Be₂⁷⁺ at a bond length of 0.25: a lower bound from the local energy, built term by term

An electron moves around two fixed nuclei on the z axis: A, of charge 4, at z = −0.125, and B, of charge 4, at z = 0.125. Its distances are a from A and b from B. E is the ground-state energy. In atomic units, without the constant Coulomb energy between A and B,
  H = −∇²/2 + V, with V = −4/a − 4/b.
A large variational calculation gives E ≈ −23.2286 (computed), and the continuum starts at 0. The task is to prove a lower bound without a basis set.

Use the prolate spheroidal coordinates λ = 4(a + b) and μ = 4(a − b), and let p = λ² − μ², so that λ ≥ 1, −1 ≤ μ ≤ 1 and V = −64λ/p. The lowest state is unique and has no nodes, so it is a function of λ and μ that is even in μ. With Δ = ∇²,
  |∇λ|² = 64(λ² − 1)/p, |∇μ|² = 64(1 − μ²)/p, ∇λ·∇μ = 0, Δλ = 128λ/p, Δμ = −128μ/p.

The local energy of φ = exp(−S) is
  W = Hφ/φ = V + ΔS/2 − |∇S|²/2.
For any state ψ of this form, integration by parts gives ⟨ψ|H − W|ψ⟩ = ∫|∇ψ − ψ∇φ/φ|²/2 ≥ 0, so E ≥ inf W (Barta's inequality). Here S must be finite inside the region. It may have cusps, but no kink across a surface, which would add a delta function to W. W is concave in the coefficients of S, so optimizing them is a convex problem with one constraint for each configuration, and only a few constraints are active. Adding a multiple of f to S changes W at the rate Δf/2 − ∇S·∇f. It can raise the best bound by at most its coefficient times the sum of these rates, weighted by the active constraints' Lagrange multipliers. Limits are for ε → 0⁺. Where W diverges, the constraint is that its leading coefficient is not negative, and the rates are those of that coefficient. The rates use the printed coefficients. Multipliers and optimized values are only computed. The multipliers add up to 1, apart from those where W diverges, and negligible ones are left out. “Proved” means that W ≥ the bound, with its denominators cleared, was verified rigorously for all configurations by Bernstein subdivision. Proved bounds are rounded down, and the gaps and their percentages come from the bounds and E as printed.

Start with S = αλ, for which
  W = −32α²(λ² − 1)/p + 64(α − 1)λ/p.
With α = 1, E ≥ −32 is proved, which leaves a gap of 8.8 to the computed E.
At the optimum, the active constraints are:
  (1) λ = 3, μ = 1 (on the axis, 0.25 from B): W = −32α² + 24α − 24, multiplier 1
  (2) λ = 1 + ε, μ = 1 (at B): εW → 32α − 32, multiplier 1.3

Each new term comes from a scan of simple ones, with constants sized from the variational wave function. Every candidate in turn is added, with all the coefficients roughly optimized, and one is picked by how much of the gap it closes, with a penalty for a long Δf. The other candidates shown are sampled afterwards, favouring those that gain, but leaving out any that beat it or nearly tie. Pairs of the candidates shown are tried too, though some may be skipped. A pair is kept only if it looks clearly better than those tried that include the term picked and have no tiny coefficient. The search also tries dropping a term that it added earlier, or changing any constant in it. These tries are reported only when they are adopted.

Round 1. About 35 candidates are tried for a term βf, including these:
  f = ln(2 + μ) + ln(2 − μ), Δf = (−128μ/(2 + μ) − 64(1 − μ²)/(2 + μ)² + 128μ/(2 − μ) − 64(1 − μ²)/(2 − μ)²)/p.
  f = λ/(5 + λ), Δf = 640(1 + 5λ)/((5 + λ)³(λ² − μ²)).
  f = μ², Δf = 128(1 − 3μ²)/p.
  f = ln(2 + λ²), Δf = (128(3λ² − 1)/(2 + λ²) + 256(λ² − λ⁴)/(2 + λ²)²)/p.
With all the coefficients optimized again:
  f | rates at (1), (2) | weighted sum | best β | bound
  ln(2 + μ) + ln(2 − μ) | 5.3, 21 | 33 | 0.47 | −24.3
  λ/(5 + λ) | −3.8, 4.4 | 1.9 | no gain (meaning under about 1% of what is left to gain)
  μ² | −16, −64 | −99 | −0.13 | −23.9
  ln(2 + λ²) | −25.5, 21.3 | 2.2 | no gain
Keep μ², so that S = αλ + βμ².
With β = −0.13 and α = 0.8, E ≥ −23.89 is proved, which leaves a gap of 0.66.
At the optimum, the active constraint is:
  (1) λ = 1.81, μ = 0.61 (0.15 from B): multiplier 1

Round 2. About 30 candidates are tried for a term γf, including these:
  f = 1/(2 + μ) + 1/(2 − μ), Δf = −512(4 − 9μ² − μ⁴)/((λ² − μ²)(μ² − 4)³).
  f = μ²/(1 + μ²), Δf = (128(1 − 3μ²)/(1 + μ²) + 128(7μ⁴ − 5μ²)/(1 + μ²)² + 512(μ⁴ − μ⁶)/(1 + μ²)³)/p.
  f = ln(λ), Δf = 64(1/λ² + 1)/p.
  f = λ/(2 + λ), Δf = 256(1 + 2λ)/((2 + λ)³(λ² − μ²)).
  f = ln(20 + λ²), Δf = (128(3λ² − 1)/(20 + λ²) + 256(λ² − λ⁴)/(20 + λ²)²)/p.
With all the coefficients optimized again:
  f | rate at (1) | best γ | bound
  1/(2 + μ) + 1/(2 − μ) | 1.8 | 0.032 | −23.82
  μ²/(1 + μ²) | −7.9 | −0.0070 | −23.83
  ln(λ) | −7.8 | −0.064 | −23.41
  λ/(2 + λ) | −1.8 | −0.31 | −23.31
  ln(20 + λ²) | 1.5 | 0.35 | −23.35
Keep λ/(2 + λ), so that S = αλ + βμ² + γλ/(2 + λ).
With γ = −0.31, β = −0.124 and α = 0.833, E ≥ −23.315 is proved, which leaves a gap of 0.086.
At the optimum, the active constraints are:
  (1) λ = 2.23, μ = 0.61 (0.20 from B): multiplier 0.89
  (2) λ = 1, μ = 0.61 (between A and B, 0.049 from B): multiplier 0.11
Constraint (2) lies on λ = 1, where
  W = 64β − 128β²μ² + 64(9α + 2γ − 9)/(9(1 − μ²)) − 128βμ²/(1 − μ²).

Round 3. About 25 candidates are tried for a term δf, including these:
  f = ln(1.5 − μ²), Δf = (128(3μ² − 1)/(1.5 − μ²) + 256(μ⁴ − μ²)/(1.5 − μ²)²)/p.
  f = λ², Δf = 128(3λ² − 1)/p. It makes ε²W → −128δ² at λ = 1/ε + 1, μ = 0, so δ = 0.
  f = ln(2 + μ) + ln(2 − μ).
  f = ln(3 − μ²), Δf = (128(3μ² − 1)/(3 − μ²) + 256(μ⁴ − μ²)/(3 − μ²)²)/p.
  f = ln(2 + λ + μ) + ln(2 + λ − μ), Δf = (128(λ − μ)/(2 + λ + μ) + 64(μ² − λ²)/(2 + λ + μ)² + 128(λ + μ)/(2 + λ − μ) + 64(μ² − λ²)/(2 + λ − μ)²)/p.
With all the coefficients optimized again:
  f | rates at (1), (2) | weighted sum | best δ | bound
  ln(1.5 − μ²) | −5.1, −37 | −8.6 | −0.0045 | −23.278
  ln(2 + μ) + ln(2 − μ) | −0.49, −3.6 | −0.83 | −0.072 | −23.256
  ln(3 − μ²) | −0.94, −6.9 | −1.6 | −0.036 | −23.259
  ln(2 + λ + μ) + ln(2 + λ − μ) | −9.6, 70 | −0.84 | −0.045 | −23.302
Keep ln(2 + μ) + ln(2 − μ), so that S = αλ + βμ² + γλ/(2 + λ) + δ(ln(2 + μ) + ln(2 − μ)).
With δ = −0.07, γ = −0.312, β = −0.1423 and α = 0.8316, E ≥ −23.258 is proved, which leaves a gap of 0.029.
At the optimum, the active constraints are:
  (1) λ = 2.24, μ = 0.49 (0.22 from B): multiplier 0.908
  (2) λ = 1, μ = 0.49 (between A and B, 0.064 from B): multiplier 0.09
  (3) λ = 2.2, μ = 1 (on the axis, 0.15 from B): multiplier 0.002
  (4) λ = 1 + ε, μ = 1 (at B): εW → 32α − 64β + 64γ/9 + 64δ/3 − 32, multiplier 0.12
Constraint (3) lies on μ = 1, where
  W = 64γλ/((2 + λ)(λ² − 1)) − 64γ/(2 + λ)² − 64γλ²/((2 + λ)²(λ² − 1)) + 64γλ/(2 + λ)³ + 128(δ − 3β)/(3(λ² − 1)) + 64(α − 1)λ/(λ² − 1) − 32(α + γ/(2 + λ) − γλ/(2 + λ)²)².

Round 4. About 20 candidates are tried for a term ηf, including these:
  f = μ²/λ, Δf = 128(1/λ − μ²/λ³ − 3μ²/λ)/p.
  f = ln(5 + λ²), Δf = (128(3λ² − 1)/(5 + λ²) + 256(λ² − λ⁴)/(5 + λ²)²)/p.
  f = ln(1.5 − μ²).
  f = μ²/(1 + λ), Δf = (128(1 − 3μ²)/(1 + λ) − 128λμ²/(1 + λ)² + 128μ²(λ² − 1)/(1 + λ)³)/p.
  f = μ⁶, Δf = 384(5μ⁴ − 7μ⁶)/p.
With all the coefficients optimized again:
  f | rates at (1), (2), (3), (4) | weighted sum | best η | bound
  μ²/λ | 4.0, 11, −6.2, −96 | −6.9 | no gain
  ln(5 + λ²) | −5.8, 28, −6.3, 11 | −1.4 | −0.013 | −23.2424
  ln(1.5 − μ²) | −7.0, −44, 67, 130 | 5.4 | 0.0028 | −23.2482
  μ²/(1 + λ) | 2.2, 11, −7.1, −40 | −1.8 | no gain
  μ⁶ | 7.9, 50, −100, −190 | −11 | −0.00096 | −23.2461
Keep ln(5 + λ²), so that S = αλ + βμ² + γλ/(2 + λ) + δ(ln(2 + μ) + ln(2 − μ)) + η ln(5 + λ²).
With η = −0.013, δ = −0.07, γ = −0.328, β = −0.14216 and α = 0.8397, E ≥ −23.2429 is proved, which leaves a gap of 0.014.

In all, S = 0.8397λ − 0.14216μ² − 0.328λ/(2 + λ) − 0.07(ln(2 + μ) + ln(2 − μ)) − 0.013 ln(5 + λ²)
gives E ≥ −23.2429. The gap is 0.16% of the first one, and 0.062% of the binding energy. Optimized, all the terms give −23.2424, and leaving out one that was added earlier would give:
  without μ²: −23.71
  without λ/(2 + λ): −23.57
  without ln(2 + μ) + ln(2 − μ): −23.300